Freezing one spin at a time: a lower bound for an acyclic C₁₄H₁₆ dianion in the Hubbard model

The neutral parent is C₁₄H₁₆, with the SMILES [CH2]C=C(C=C)C=CC=C(C=C)C([CH2])=C. Its 14 carbons, numbered in that order, have one π orbital each, and the 13 bonds are 1–2–3–4–5, 6–7–8–9–10–11, 12–13, 3–6, 9–12 and 12–14. The Hamiltonian is H = −t Σ hᵢⱼ + U Σ nᵢ↑nᵢ↓, where hᵢⱼ = Σσ (c†ᵢσ cⱼσ + h.c.) hops along a bond. Here t = 1 and U = 2, so energies are in units of t.

We bound E₀, the lowest energy of this finite lattice model with 16 π electrons, from below using only 14×14 matrices.

Bounds are rounded outwards (lower ones down, upper ones up), unless marked “about”. Gaps and percentages come from the printed numbers.

The Hückel levels are ±2.151, ±1.981, ±1.352, ±1.150, ±1, ±0.544 and 0 (twice), so 16 free electrons close a shell below a gap of 0.544. Minimizing the one-body part and the interaction separately gives about −12.36. From above, the best determinant found, with Sᶻ = 1, gives −7.078 and a matrix-product state of bond dimension 200 gives E₀ ≤ −8.055, a correlation energy of 0.977.

Every multiplet has a state with eight electrons of each spin. Write H = H↑ + H↓, where H↑ has the up spins' one-body terms and half of the interaction. The down electrons don't move in H↑ (a Falicov–Kimball model), so its minimum is found by freezing them on eight atoms, raising those by 1, and filling the lowest eight levels. H↓ has the same minimum. There are 3,003 patterns, in 1,355 symmetry classes, and all were bounded in interval arithmetic in 0.1 s. These are the lowest eight and the highest two. A bond is cut if just one of its ends holds a frozen electron.

frozen on | equivalent patterns | bonds cut | moving electrons there | energy ≥
{2, 3, 4, 6, 7, 8, 10, 12} | 1 | 8 | 3.21 | −4.5388
{2, 4, 6, 7, 8, 9, 10, 12} | 1 | 8 | 3.22 | −4.5307
{2, 3, 4, 6, 8, 9, 10, 12} | 1 | 7 | 3.21 | −4.5305
{1, 2, 3, 4, 6, 8, 10, 12} | 2 | 9 | 3.28 | −4.5046
{1, 2, 4, 6, 7, 8, 10, 12} | 2 | 10 | 3.29 | −4.4964
{2, 3, 4, 6, 8, 10, 11, 12} | 1 | 9 | 3.28 | −4.4955
{2, 4, 6, 8, 9, 10, 11, 12} | 1 | 9 | 3.30 | −4.4925
{1, 2, 4, 6, 8, 9, 10, 12} | 2 | 9 | 3.28 | −4.4919
{3, 6, 7, 8, 9, 12, 13, 14} | 1 | 3 | not unique | −3.6381
{3, 6, 7, 10, 11, 12, 13, 14} | 1 | 5 | not unique | −3.6359

With {2, 3, 4, 6, 7, 8, 10, 12} frozen, the filled levels are −1.647, −1.162, −0.826, −0.618, −0.526, −0.154, 0 and 0.394, and the next is 1.256. Before rounding, the filled levels add up to the table's first energy, so E₀ ≥ 2×(−4.5388) = −9.0776. That closes 76% of the distance from −12.36 to the upper bound and leaves 105% of the correlation energy.

Nothing yet makes the frozen and the moving electrons share one density, as the two spins do at Sᶻ = 0 in any multiplet. Adding Σ wᵢ(nᵢ↑ − nᵢ↓) to H↑ and subtracting it from H↓ leaves H unchanged, and keeps the halves mirror images. A moving electron now pays wᵢ and a frozen one −wᵢ. The table gives mean densities per spin and atom for the pattern above, each rounded on its own, and tuned values of w, with w₁ = 0.

equivalent atoms | frozen | moving | trial state | w
1, 5 | 0 | 0.79 | 0.55 | 0
2, 4 | 1 | 0.34 | 0.53 | −0.08
3 | 1 | 0.55 | 0.58 | −0.05
6 | 1 | 0.39 | 0.54 | −0.05
7 | 1 | 0.54 | 0.57 | −0.04
8 | 1 | 0.37 | 0.54 | −0.05
9 | 0 | 0.72 | 0.56 | −0.03
10 | 1 | 0.32 | 0.52 | −0.07
11 | 0 | 0.79 | 0.54 | 0.01
12 | 1 | 0.35 | 0.57 | −0.09
13, 14 | 0 | 0.86 | 0.71 | 0.11

lowest patterns now | bonds cut | filled levels' sum ≥ | Σw over the pattern | energy ≥
{1, 4, 6, 8, 9, 11, 12, 13} | 9 | −4.3436 | −0.18 | −4.1636
{1, 5, 6, 8, 9, 11, 12, 13} | 8 | −4.2610 | −0.1 | −4.1610
{1, 3, 5, 6, 8, 10, 12, 13} | 11 | −4.3601 | −0.2 | −4.1601
{1, 2, 4, 6, 7, 9, 11, 13} | 10 | −4.3199 | −0.16 | −4.1599
{1, 2, 4, 7, 9, 11, 12, 13} | 9 | −4.3596 | −0.2 | −4.1596
{1, 3, 5, 6, 8, 9, 11, 13} | 10 | −4.2187 | −0.06 | −4.1587

So E₀ ≥ 2×(−4.1636) = −8.3272, and the gap shrinks by 73%, to 28% of the correlation energy. For other U and electron numbers N the same steps give:

U | N | a lowest pattern at w = 0 | bonds cut | E₀ ≥ | with tuned w | E₀ ≤ (determinant)
−4 | 16 | {1, 3, 5, 7, 9, 11, 13, 14} | 13 | −40.701 | −40.177 | −38.043
0.5 | 16 | {2, 3, 4, 6, 7, 8, 10, 12} | 8 | −14.353 | −14.119 | −14.022
4 | 16 | {2, 3, 4, 6, 8, 9, 10, 12} | 7 | −3.232 | −2.243 | 0.307
8 | 16 | {2, 3, 4, 6, 8, 9, 10, 12} | 7 | 6.495 | 7.645 | 10.731
16 | 16 | {2, 3, 4, 6, 8, 9, 10, 12} | 7 | 23.683 | 24.653 | 27.672
2 | 14 | {1, 3, 5, 7, 9, 11, 12} | 12 | −11.496 | −11.496 | −9.983
2 | 18 | {1, 2, 3, 4, 7, 8, 9, 10, 12} | 6 | −5.337 | −4.580 | −3.545